The best order of 6 unequal line charges in a linear harmonic trap

6 classical particles move on the x axis: 2 of kind A (charge q = 1, trap energy 0.5x²), 2 of kind B (charge q = 2, trap energy x²), 1 of kind C (charge q = 3, trap energy 1.5x²) and 1 of kind D (charge q = 4, trap energy 2x²). A pair at distance r adds −qq′ ln r. Find the order in the ground state, and enclose its energy E₀.

Bounds, including the cost of other orders, are rounded outwards (lower ones down, upper ones up), and the closest rival's energy down and its slack up. Percentages come from the printed bounds.

Clusters first. Write each trap energy as kx²/2. The k total 13, so Lagrange's identity bounds the trap energy below by Σ_pairs kk′r²/26, and each pair can be minimized alone.
pair | number | energy | best r | minimum
AA | 1 | (1/26)r² − ln r | 3.606 | −0.7825
AB | 4 | (1/13)r² − 2 ln r | 3.606 | −1.5649
AC | 2 | (3/26)r² − 3 ln r | 3.606 | −2.3474
AD | 2 | (2/13)r² − 4 ln r | 3.606 | −3.1299
BB | 1 | (2/13)r² − 4 ln r | 3.606 | −3.1299
BC | 2 | (3/13)r² − 6 ln r | 3.606 | −4.6948
BD | 2 | (4/13)r² − 8 ln r | 3.606 | −6.2598
CD | 1 | (6/13)r² − 12 ln r | 3.606 | −9.3897
So E₀ ≥ −52.43. The sum of a triple's three such pair energies has the minimum (certified as below) ABA −3.431 (×2), ACA −4.922 (×1), ADA −6.441 (×1), ABB −5.449 (×2), ACB −7.640 (×4), ADB −9.882 (×4), ADC −13.409 (×2), BCB −10.815 (×1), BDB −13.722 (×1), BDC −17.707 (×2). Each pair lies in 4 triples, and dividing the total by 4 gives E₀ ≥ −46.50. The 15 clusters of 4, divided by 6, give −42.16. The 6 clusters of 5, divided by 4, give −39.01.

In a fixed order each pair energy is convex in x′ − x, so it lies above its tangent at trial positions, a constant force qq′/r. The particles then decouple. With G the net force on one from the others, minimizing kx²/2 − Gx gives E ≥ E_trial − Σ (kx − G)²/(2k) for that whole order. Take ABCDBA at −3.95, −2.71, −1.12, 0.86, 2.69, 3.93. For each later particle, a row gives the distance, the pair energy and the force on that particle.
A₁ | 1.24, −0.430223, 1.613 | 2.83, −3.12083, 1.06 | 4.81, −6.282788, 0.832 | 6.64, −3.786224, 0.301 | 7.88, −2.064328, 0.127
B₂ | 1.59, −2.782404, 3.774 | 3.57, −10.180525, 2.241 | 5.4, −6.745596, 0.741 | 6.64, −3.786224, 0.301
C₃ | 1.98, −8.197162, 6.061 | 3.81, −8.025775, 1.575 | 5.05, −4.858165, 0.594
D₄ | 1.83, −4.834528, 4.372 | 3.07, −4.48671, 1.303
B₅ | 1.24, −0.430223, 1.613
particle | G | kx | slack
A₁ | −3.933 | −3.95 | 0.00014
B₂ | −5.444 | −5.42 | 0.00014
C₃ | −3.396 | −3.36 | 0.00022
D₄ | 3.459 | 3.44 | 4.5×10⁻⁵
B₅ | 5.376 | 5.38 | 4.0×10⁻⁶
A₆ | 3.938 | 3.93 | 3.2×10⁻⁵
The rows' pair energies sum to −15.684393 − 23.494749 − 21.081102 − 9.321238 − 0.430223, and the trap adds 33.464700. The minimum for ABCDBA is therefore in [−36.54759, −36.54700].

trial for ABCDBA | lower | upper | gap/(Σ_pairs qq′)
equal spacing 1.6 from −4.1, matched to the equilibrium | −38.9 | −35.5 | 5.1%
equilibrium rounded to 0.1 | −36.564 | −36.535 | 0.043%
equilibrium rounded to 0.01 | −36.54759 | −36.54700 | 0.00088%
equilibrium rounded to 0.001 | −36.5471874 | −36.5471863 | 1.6×10⁻⁶%
Here Σ_pairs qq′ = 67. Measured from the final upper bound, the cluster bounds leave 24%, 15%, 8.4% and 3.7%.

The closest rival, ABBDCA, taken at −3.96, −2.74, −1.41, 0.31, 2.37, 3.89, has the unbalanced forces −0.002, 0.013, −0.004, 0.028, −0.023, 0.007, so it can't go below its energy less its slack, −36.4674 − 0.0003 = −36.4677. Certifying all 90 orders (up to reflection) at their equilibria, in interval arithmetic, took 0.1 s. The table has the lowest 14 and the highest two.
rank | order | spacings | E, at least
1 | ABCDBA | 1.23, 1.59, 1.98, 1.83, 1.24 | −36.5471868
2 | ABBDCA | 1.22, 1.33, 1.72, 2.06, 1.52 | −36.4674
3 | AACDBB | 0.91, 1.33, 2.00, 1.76, 1.45 | −36.4599
4 | ABDBCA | 1.24, 1.82, 1.72, 1.55, 1.51 | −36.4507
5 | AABDCB | 0.90, 1.08, 1.75, 2.01, 1.72 | −36.443
6 | ABCDAB | 1.23, 1.59, 1.98, 1.49, 1.15 | −36.437
7 | ABDCAB | 1.24, 1.83, 1.98, 1.27, 1.13 | −36.428
8 | ABADCB | 1.22, 1.05, 1.43, 2.00, 1.72 | −36.404
9 | AADCBB | 0.93, 1.57, 1.98, 1.53, 1.43 | −36.398
10 | ABDACB | 1.24, 1.82, 1.42, 1.23, 1.70 | −36.368
11 | AABCDB | 0.90, 1.07, 1.52, 1.99, 1.97 | −36.360
12 | ACADBB | 1.51, 1.27, 1.43, 1.76, 1.44 | −36.352
13 | AADBCB | 0.93, 1.56, 1.72, 1.51, 1.71 | −36.347
14 | ACBDAB | 1.51, 1.55, 1.71, 1.49, 1.14 | −36.340
89 | CBBAAD | 1.60, 1.22, 0.92, 0.70, 1.46 | −35.36
90 | CBAABD | 1.59, 0.93, 0.67, 0.93, 1.78 | −35.32
The first equilibrium's energy is at most −36.5471867. So −36.5471868 ≤ E₀ ≤ −36.5471867, and the ground state is ABCDBA. Any inequivalent order costs at least 0.079 more, about 0.12% of Σ_pairs qq′.